Enclosing the natural occupation numbers of H₂NC⁺

H₂NC⁺ is planar (yz), with N–C in that order along the twofold axis z. It has N–H = 1.05 Å, N–C = 1.24 Å and ∠HNC = 121°. Ĥ is the Coulomb Hamiltonian of 8 electrons (6 more are frozen) in 9 orbitals: 4a₁² 1b₂² 1b₁² 5a₁² of Hartree–Fock (RHF) in cc-pVDZ, and the 5 virtual combinations closest to the STO-3G space. Its rounded integrals define a finite-basis problem, not the continuum one. Energies are in mEh, with totals counted from E(RHF) = −93.105 Eh. The Fock levels are 4a₁ −1164 (58% on N), 1b₂ −1046 (62% on N), 1b₁ −846 (72% on N), 5a₁ −816 (92% on C), 2b₂ −180 (87% on C), 2b₁ −83 (73% on C), 6a₁ 168 (64% on H), 3b₂ 299 (55% on H) and 7a₁ 568 (56% on C). Percentages are uncertified weights of orbitals on sets of like atoms and, below, of vectors in excitations i → a of the RHF determinant (only the largest are listed).

ψ is the lowest of 1408 ¹A₁ states (in C₂v), and n₁ ≥ … ≥ n₉ are the eigenvalues of its spin-summed one-electron density matrix. Given sharp floors L under its energy and β under the next level, bound them from the energies E and occupations of trial states φ: configuration interaction truncated by excitation rank. Bounds are rounded outwards. Widths are taken from the printed bounds; other table entries, intermediate steps and diagnostics use unrounded values.

As an exception, sums of occupations come from their rounded bounds. The margin (±) from Weyl's inequality is rounded up.

The second ¹A₁ level (52% 1b₁ → 2b₁), rounded down, is β = 319. A verified Cholesky factorization of Ĥ − β plus a rank-one term proves that only ψ lies below it (this step needs the whole matrix, and is not timed below). A converged Temple bound gives L ≈ −100.6604. By Eckart, the angle between φ and ψ has sin²θ ≤ (E − L)/(β − L). Half of any orbital's occupation is a probability, sin²α, and no measurement separates two states by more than their angle, so α moves by at most θ. By min–max this holds for each n_k.

CISD lies 7.0494 above L, so θ ≤ arcsin √(7.0494/419.660) ≈ 0.1300. Its n₅ = 0.0465 has α = 0.1530, so ψ's lies between 2 sin²(0.1530 − θ) and 2 sin²(0.1530 + θ), in [0.001, 0.156]. Its n₄ = 1.9473 has α = 1.4078, so ψ's lies between 2 sin²(1.4078 − θ) and 2 sin²(1.4078 + θ), in [1.833, 1.998]. Weyl's inequality with the trace distance gives only n₅ = 0.0465 ± 0.260, which does not even prove it positive. The last column divides by the uncertified true n₅ = 0.0583.
φ | dimension | ms to find φ | E − L | θ ≤ | true θ (uncertified) | n₄ of φ | of ψ | n₅ of φ | of ψ | width/n₅
RHF | 1 | <0.1 | 101 | 0.512 | 0.29 | 2 | [1.520, 2] | 0 | [0, 0.480] | 8.2
CISD | 73 | 2 | 7.05 | 0.130 | 0.061 | 1.9473 | [1.833, 1.998] | 0.0465 | [0.001, 0.156] | 2.7
CISDT | 289 | 11 | 4.57 | 0.105 | 0.047 | 1.9457 | [1.857, 1.993] | 0.0517 | [0.006, 0.139] | 2.3
CISDTQ | 737 | 130 | 0.190 | 0.0213 | 0.0072 | 1.9336 | [1.917, 1.948] | 0.0579 | [0.044, 0.073] | 0.50
CISDTQ5 | 1144 | 640 | 0.0715 | 0.0131 | 0.0043 | 1.9334 | [1.923, 1.943] | 0.0582 | [0.049, 0.068] | 0.33
CISDTQ56 | 1357 | 780 | 0.00101 | 0.00156 | 0.00044 | 1.9331 | [1.9319, 1.9342] | 0.0583 | [0.0572, 0.0594] | 0.038

With CISDTQ56's θ ≤ 0.00156:
occupation | φ's natural orbital | in φ | α | in ψ
n₁ | 93% 4a₁ | 1.9795 | 1.4693 | [1.9788, 1.9801]
n₂ | 100% 1b₂ | 1.9750 | 1.4588 | [1.9743, 1.9758]
n₃ | 100% 1b₁ | 1.9546 | 1.4196 | [1.9536, 1.9556]
n₄ | 93% 5a₁ | 1.9331 | 1.3868 | [1.9319, 1.9342]
n₅ | 100% 2b₁ | 0.0583 | 0.1716 | [0.0572, 0.0594]
n₆ | 95% 2b₂ | 0.0569 | 0.1695 | [0.0558, 0.0580]
n₇ | 53% 7a₁ | 0.0166 | 0.0913 | [0.0160, 0.0172]
n₈ | 95% 3b₂ | 0.0158 | 0.0889 | [0.0152, 0.0164]
n₉ | 53% 6a₁ | 0.0102 | 0.0715 | [0.00976, 0.01066]

The weak occupations, from n₅ on, add up to [0.1539, 0.1617], while 8 less the others gives [0.1543, 0.1614]. Between 0.02 and 1.98, a common rule for choosing active orbitals, lie n₂ to n₆, and n₁ remains undecided. Lowering L by 0.1 would widen n₅ to [0.048, 0.070], by 1 to [0.030, 0.096] and by 10 to [0.0006, 0.2037].

Varying N–C, with new orbitals, CISDTQ56 gives:
N–C | E − L | β − L | θ ≤ | n₄ of φ | of ψ | n₅ of φ | of ψ
1.10 Å | 0.000515 | 469 | 0.00105 | 1.9411 (5a₁) | [1.9403, 1.9418] | 0.0536 (2b₂) | [0.0529, 0.0543]
1.24 Å | 0.00101 | 420 | 0.00156 | 1.9331 (5a₁) | [1.9319, 1.9342] | 0.0583 (2b₁) | [0.0572, 0.0594]
1.50 Å | 0.00384 | 282 | 0.00370 | 1.9124 (1b₁) | [1.9093, 1.9155] | 0.1018 (2b₁) | [0.0985, 0.1051]
1.70 Å | 0.00947 | 201 | 0.00686 | 1.8463 (1b₁) | [1.838, 1.854] | 0.1664 (2b₁) | [0.158, 0.175]
2.00 Å | 0.0210 | 134 | 0.0126 | 1.6541 (1b₁) | [1.634, 1.673] | 0.3532 (2b₁) | [0.334, 0.373]

So n₅ rises at each step from 1.10 Å to 2.00 Å.